Cluster expansion of a lattice gas on the sodalite net: how to share the energy among clusters

The infinite sodalite net has sites (2,1,0), (1,2,0), (2,0,1), (0,2,1), (1,0,2), (0,1,2), repeated with periods (2,2,2), (2,−2,2) and (−2,2,2), with metric R² = x² + y² + z². Each site has an occupation n = 0 or 1, and H = Σ V nᵢnⱼ + Σ W nᵢnⱼnₖ + Σ Y nᵢnⱼnₖnₗ − Σ μ nᵢ, counting each pair once, with couplings labelled by symmetry class. W acts on every image of the right triangle (2,−1,0), (2,1,0), (2,0,1) (2 per site). Y acts on every image of the square (2,0,−1), (2,−1,0), (2,1,0), (2,0,1) (1/2 per site).

class | R² | example | pairs per site
1 | 2 | (2,1,0) to (1,2,0) | 2
2 | 4 | (2,−1,0) to (2,1,0) | 1
3 | 6 | (1,2,0) to (2,0,1) | 4

Bound the ground-state energy per site, E₀, for (V₁, V₂, V₃, W, Y, μ) = (3, 1, 1, 1, −1, 12), (5, 5, 1, −1, 2, 3) and (12, 4, 6, −1, −1, 14).

With spatial averages θ = ⟨n⟩, P = ⟨nᵢnⱼ⟩, T = ⟨nᵢnⱼnₖ⟩ and U = ⟨nᵢnⱼnₖnₗ⟩, the energy per site is E = 2V₁P₁ + V₂P₂ + 4V₃P₃ + 2WT + (1/2)YU − μθ. If a cluster's energy ε averages to E over its symmetry images, then E₀ ≥ min ε. Equal shares divide each coefficient by the number of such terms in the cluster. Optimized shares, from a linear program, move weight between terms that are congruent under the lattice's symmetries. Consistent marginals also allow differences of congruent products that are not in H, which average to zero too. Every bound is checked exactly on all states. The clusters need not be nested, and a site's letter also stands for its value.

sites | cluster | terms in θ, P₁, P₂, P₃, T, U | states up to symmetry
7 | a (2,0,−1), b (2,−1,0), c (2,1,0), d (1,2,0), e (3,2,0), f (2,3,0), g (2,0,1) | 7, 8, 4, 4, 8, 2 | 42
8 | a (1,0,−2), b (2,0,−1), c (1,−2,0), d (2,−1,0), e (2,1,0), f (1,2,0), g (2,0,1), k (1,0,2) | 8, 8, 2, 8, 4, 1 | 55
12 | a (1,0,−2), b (3,0,−2), c (2,0,−1), d (1,−2,0), e (3,−2,0), f (2,−1,0), g (2,1,0), k (1,2,0), l (3,2,0), m (2,0,1), o (1,0,2), p (3,0,2) | 12, 12, 6, 16, 8, 1 | 378

The 7-site cluster can be checked by hand. The table below lists its states up to symmetry, with their sums of the terms in θ, P₁, P₂, P₃, T, U, and their energies.
For (3, 1, 1, 1, −1, 12), equal shares for (θ, P₁, P₂, P₃, T, U) are (−12/7, 3/4, 1/4, 1, 1/4, −1/4), which gives ε₁ ≥ −137/28. Adding −(15/28)(a + d + e + g) + (41/28)(b + f) − (11/14)c − (1/2)(ab + bg + df + ef) + (1/2)(ac + cd + ce + cg) + (1/2)(ag + de) − (1/2)(bc + cf), which averages to 0, gives ε₁′ ≥ −4.
For (5, 5, 1, −1, 2, 3), equal shares are (−3/7, 5/4, 5/4, 1, −1/4, 1/2), which gives ε₂ ≥ −6/7. Adding −(6/35)(a + d + e + g) + (3/7)(b + f) − (6/35)c, which averages to 0, gives ε₂′ ≥ −3/5.
For (12, 4, 6, −1, −1, 14), equal shares are (−2, 3, 1, 6, −1/4, −1/4), which gives ε₃ ≥ −5. Adding −(a + d + e + g) + 2(b + f) + (5/3)(ag + de) − (5/3)(bc + cf), which averages to 0, gives ε₃′ ≥ −10/3.

abcdefg | sums of its terms | 28ε₁ | 4ε₁′ | 28ε₂ | 20ε₂′ | 4ε₃ | 12ε₃′
0000000 | 0, 0, 0, 0, 0, 0 | 0 | 0 | 0 | 0 | 0 | 0
0000001 | 1, 0, 0, 0, 0, 0 | −48 | −9 | −12 | −12 | −8 | −36
0000010 | 1, 0, 0, 0, 0, 0 | −48 | −1 | −12 | 0 | −8 | 0
0000011 | 2, 0, 0, 0, 0, 0 | −96 | −10 | −24 | −12 | −16 | −36
0000101 | 2, 0, 0, 1, 0, 0 | −68 | −14 | 4 | −4 | 8 | 0
0000110 | 2, 1, 0, 0, 0, 0 | −75 | −9 | 11 | 13 | −4 | 0
0000111 | 3, 1, 0, 1, 0, 0 | −95 | −14 | 27 | 21 | 12 | 36
0001100 | 2, 0, 1, 0, 0, 0 | −89 | −15 | 11 | 1 | −12 | −40
0001101 | 3, 0, 1, 2, 0, 0 | −81 | −16 | 55 | 29 | 28 | 68
0001110 | 3, 2, 1, 0, 1, 0 | −88 | −13 | 62 | 46 | 3 | 29
0001111 | 4, 2, 1, 2, 1, 0 | −80 | −14 | 106 | 74 | 43 | 137
0010000 | 1, 0, 0, 0, 0, 0 | −48 | −10 | −12 | −12 | −8 | −24
0010001 | 2, 1, 0, 0, 0, 0 | −75 | −14 | 11 | 1 | −4 | −24
0010010 | 2, 0, 1, 0, 0, 0 | −89 | −12 | 11 | 13 | −12 | −32
0010011 | 3, 1, 1, 0, 0, 0 | −116 | −16 | 34 | 26 | −8 | −32
0010101 | 3, 2, 0, 1, 0, 0 | −74 | −14 | 62 | 34 | 24 | 48
0010110 | 3, 2, 1, 0, 1, 0 | −88 | −14 | 62 | 46 | 3 | 1
0010111 | 4, 3, 1, 1, 1, 0 | −87 | −14 | 113 | 79 | 31 | 73
0011100 | 3, 2, 1, 0, 1, 0 | −88 | −14 | 62 | 34 | 3 | 5
0011101 | 4, 3, 1, 2, 1, 0 | −59 | −10 | 141 | 87 | 55 | 149
0011110 | 4, 4, 2, 0, 4, 1 | −73 | −12 | 148 | 104 | 19 | 57
0011111 | 5, 5, 2, 2, 4, 1 | −44 | −8 | 227 | 157 | 71 | 201
0100010 | 2, 0, 0, 0, 0, 0 | −96 | −2 | −24 | 0 | −16 | 0
0100011 | 3, 1, 0, 0, 0, 0 | −123 | −10 | −1 | 13 | −12 | 0
0100111 | 4, 2, 0, 1, 0, 0 | −122 | −14 | 50 | 46 | 16 | 72
0101100 | 3, 0, 1, 0, 0, 0 | −137 | −16 | −1 | 1 | −20 | −40
0101101 | 4, 1, 1, 2, 0, 0 | −108 | −16 | 78 | 54 | 32 | 104
0101110 | 4, 2, 1, 0, 1, 0 | −136 | −14 | 50 | 46 | −5 | 29
0101111 | 5, 3, 1, 2, 1, 0 | −107 | −14 | 129 | 99 | 47 | 173
0110010 | 3, 0, 2, 0, 0, 0 | −130 | −14 | 34 | 38 | −16 | −40
0110011 | 4, 2, 2, 0, 1, 0 | −129 | −16 | 85 | 71 | −1 | −7
0110111 | 5, 4, 2, 1, 2, 0 | −100 | −14 | 164 | 124 | 38 | 98
0111100 | 4, 2, 2, 0, 1, 0 | −129 | −16 | 85 | 59 | −1 | −3
0111101 | 5, 4, 2, 2, 2, 0 | −72 | −10 | 192 | 132 | 62 | 174
0111110 | 5, 4, 3, 0, 4, 1 | −114 | −14 | 171 | 129 | 15 | 49
0111111 | 6, 6, 3, 2, 5, 1 | −57 | −8 | 278 | 202 | 78 | 226
1001101 | 4, 0, 2, 4, 0, 0 | −66 | −14 | 134 | 82 | 72 | 208
1001111 | 5, 2, 2, 4, 1, 0 | −65 | −12 | 185 | 127 | 87 | 277
1011101 | 5, 4, 2, 4, 2, 0 | −16 | −2 | 248 | 160 | 110 | 322
1011111 | 6, 6, 3, 4, 5, 1 | −1 | 0 | 334 | 230 | 126 | 374
1101111 | 6, 4, 2, 4, 2, 0 | −64 | −10 | 236 | 172 | 102 | 346
1111111 | 7, 8, 4, 4, 8, 2 | 14 | 2 | 420 | 300 | 142 | 426

For (3, 1, 1, 1, −1, 12), take particles only at (2,0,−1), (0,2,−1), (1,−2,0), (2,1,0), (−1,2,0), (2,3,0), (0,−2,1), (−2,0,1), (1,0,2), (3,0,2), (0,1,2), (0,3,2), with periods (4,4,0), (4,0,4), (0,4,4) (24-site cell, space group R-3c). Its moments (θ, P₁, P₂, P₃, T, U) are (1/2, 1/8, 1/4, 1/4, 0, 0), so E₀ ≤ −4. The table gives a lowest state of each cluster under equal shares, and its lower bounds. Gaps, in brackets, are relative to the ordering energy (a uniformly random configuration’s energy minus this one’s), −97/32 + 4 = 31/32. Consistent marginals gain nothing over optimized shares on these clusters.

sites | lowest state | equal | optimized
7 | 0101100 | −137/28 (92%) | −4
8 | 10100101 | −6 (206%) | −25/6 (17%)
12 | 110110011011 | −22/3 (344%) | −4

So E₀ = −4. On 7 sites equal shares pick 0101100, which, averaged over the cluster's symmetries, gives ⟨bc⟩ = 0 but ⟨ag⟩ = 1/2, although these are congruent.

For (5, 5, 1, −1, 2, 3), take particles only at (0,−1,−2), (0,2,−1), (2,4,−1), (1,−2,0), (−2,−1,0), (2,1,0), (−3,2,0), (−2,5,0), (0,1,2), (1,4,2), (0,−2,3), (2,1,4), (0,3,6), with periods (4,0,−4), (6,2,6), (2,−6,6) (66-site cell, space group C2). Its moments are (13/66, 0, 0, 1/132, 0, 0), so E₀ ≤ −37/66. Gaps, in brackets, are relative to the ordering energy, 49/16 + 37/66 = 1913/528. Consistent marginals gain nothing over optimized shares on these clusters.

sites | lowest state | equal | optimized
7 | 0000011 | −6/7 (8.2%) | −3/5 (1.1%)
8 | 10100101 | −3/2 (26%) | −3/4 (5.2%)
12 | 010010001001 | −1 (12%) | −3/5 (1.1%)

So −3/5 ≤ E₀ ≤ −37/66. On 7 sites equal shares pick 0000011, which gives ⟨b⟩ = 1/2 but ⟨a⟩ = 1/4.

For (12, 4, 6, −1, −1, 14), take particles only where x ≡ 1 mod 2 (6-site cell, space group I4/mmm). Its moments are (1/3, 0, 1/3, 0, 0, 0), so E₀ ≤ −10/3. Gaps, in brackets, are relative to the ordering energy, 183/32 + 10/3 = 869/96. Consistent marginals gain nothing over optimized shares on these clusters.

sites | lowest state | equal | optimized
7 | 0101100 | −5 (18%) | −10/3
8 | 10100101 | −7 (41%) | −7/2 (1.8%)
12 | 110110011011 | −20/3 (37%) | −10/3

So E₀ = −10/3.

The linear programs for the two largest clusters took 0.05 s on 8 sites and 0.1 s on 12 sites.